A donor near a hard surface in a strong magnetic field

A unit charge sits at the origin, and the electron is kept to −0.25 < z by a hard wall, with no image forces. In effective atomic units the nonrelativistic electron has H = ½(p + A)² − 5000 − 1/r, with A = 5000(−y, x, 0), so B = 10000, and the lowest Landau level is at 0. In the 3D continuum, enclose E, the lowest level with L_z = −1.

Bounds, including those on constants and percentages, are rounded outwards (lower ones down, upper ones up), as are the least and greatest depths; even an exact value may get a small safety margin. Gaps and percentages come from the printed numbers.

The Landau level n costs 10000n. Let Vₙ(z) be the attraction's element between levels 0 and n. A unit charge at the origin has V₀ = √5000·[(1 − 2ζ²)g + 2ζ]/2, with ζ = √5000·|z| and g = √π exp(ζ²) erfc ζ. That peaks at ½√(5000π) ≤ 62.7, where (Vₙ/V₀)² = 1/8, 3/64 and 25/1024 for n = 1, 2, 3, and falls as 1/|z| − 0.0002/|z|³. On n ≥ 1, a computed matrix norm gives 1/r ≤ 0.73n√B, so the attraction uses at most 0.73/√10000 ≤ 0.0074 of those levels' cost. Completing the square on them puts E between the lowest levels of the 1D wells V₀ and
  W = V₀ + Y/0.9926,  Y = Σ Vₙχₙ over all n ≥ 1.
Freezing z gives χₙ = Vₙ/(10000n), and Schur's test allows the smoothed χₙ = (10000n + ½p_z²)⁻¹Vₙ, taken on the whole line. The table's Y is summed from unrounded Vₙ.
z | axial attraction | V₀ | V₁ | V₂ | frozen Y | smoothed Y
0 | ∞ | 62.7 | 22.2 | 14 | 0.066 | 0.048
0.005 | 200 | 57.9 | 17.8 | 9.7 | 0.039 | 0.033
0.01 | 100 | 50.0 | 12.2 | 5.4 | 0.017 | 0.017
0.02 | 50.0 | 36.8 | 5.45 | 1.6 | 0.0031 | 0.0038
0.04 | 25.0 | 22.5 | 1.43 | 0.20 | 2.1e-4 | 2.6e-4
0.1 | 10.0 | 9.81 | 0.130 | 0.0043 | 1.7e-6 | 1.8e-6
0.4 | 2.50 | 2.50 | 0.00220 | 5.0e-6 | 4.8e-10 | 4.8e-10

The nodes of u″ = −q²u, q² = 2(depth + ε), count the levels below ε. Take ε = −10.98 with the frozen W's greatest depth in each step, and ε = −4.58 with V₀'s least. Start from u(−0.25) = 0, and carry q and u′/u unrounded.
z | greatest | q | final u′/u | least | q | final u′/u
−0.25 to −0.1 | 9.83 | 1.52i | 6.78 | 3.98 | 1.10i | 6.73
−0.1 to −0.06 | 15.9 | 3.14 | 5.02 | 9.79 | 3.23 | 4.96
−0.06 to −0.04 | 22.6 | 4.82 | 4.13 | 15.8 | 4.74 | 4.11
−0.04 to −0.023 | 33.9 | 6.77 | 3.13 | 22.5 | 5.99 | 3.27
−0.023 to −0.012 | 47.1 | 8.50 | 2.26 | 33.7 | 7.63 | 2.53
−0.012 to −0.003 | 60.7 | 9.97 | 1.33 | 46.9 | 9.20 | 1.73
−0.003 to 0.008 | 62.8 | 10.2 | 0.184 | 53.1 | 9.85 | 0.645
0.008 to 0.017 | 53.3 | 9.20 | −0.578 | 40.2 | 8.44 | 0.00257
0.017 to 0.029 | 40.3 | 7.66 | −1.29 | 28.8 | 6.96 | −0.580
0.029 to 0.04 | 29 | 6.00 | −1.71 | 22.5 | 5.99 | −0.981
0.04 to 0.07 | 22.6 | 4.82 | −2.55 | 13.7 | 4.27 | −1.58
0.07 to 0.1 | 13.8 | 2.37 | −2.94 | 9.79 | 3.23 | −1.99
0.1 to 0.15 | 9.83 | 1.52i | −3.32 | 6.6 | 2.01 | −2.43
0.15 to 0.26 | 6.63 | 2.95i | −3.69 | 3.83 | 1.22i | −3.09
Beyond 0.26 the depths 3.85 and 0 add a node if u′/u < −3.78 and −3.03. With 0 and 1 nodes, −10.98 ≤ E ≤ −4.58.

With fine steps, and χ₁ to χ_N smoothed and used in the trial f(z)(|0⟩ + Σχₙ|n⟩):
N | lower | upper | gap/binding | seconds
0 | −7.7207 | −7.7164 | 0.056% | 0.3
1 | −7.7203 | −7.7188 | 0.019% | 0.3
3 | −7.7203 | −7.7192 | 0.014% | 0.3
10 | −7.72023 | −7.71930 | 0.012% | 0.3
40 | −7.72023 | −7.71930 | 0.012% | 0.3
Relative gaps use the electron's binding energy at the best upper bound, 7.7193. The adiabatic approximation, which keeps V₀ alone, has its level between −7.71736 and −7.71649. So the fine steps account for a gap of at most 0.012%, and that approximation misses between 0.025% and 0.049% of the binding.

The adiabatic state has ⟨V₀⟩ ≈ 16.5, ⟨z⟩ ≈ 0.097 and √⟨z²⟩ ≈ 0.193 (uncertified), and rms distance from the axis √(4/10000) ≈ 0.0200.

Varying the wall's z:
wall's z | lower | upper
1 | −0.180371 | −0.180348
0 | −0.497852 | −0.497772
−0.2 | −5.94230 | −5.94146
−0.5 | −10.57540 | −10.57446
−1 | −10.91135 | −10.91044
−2 | −10.91547 | −10.91456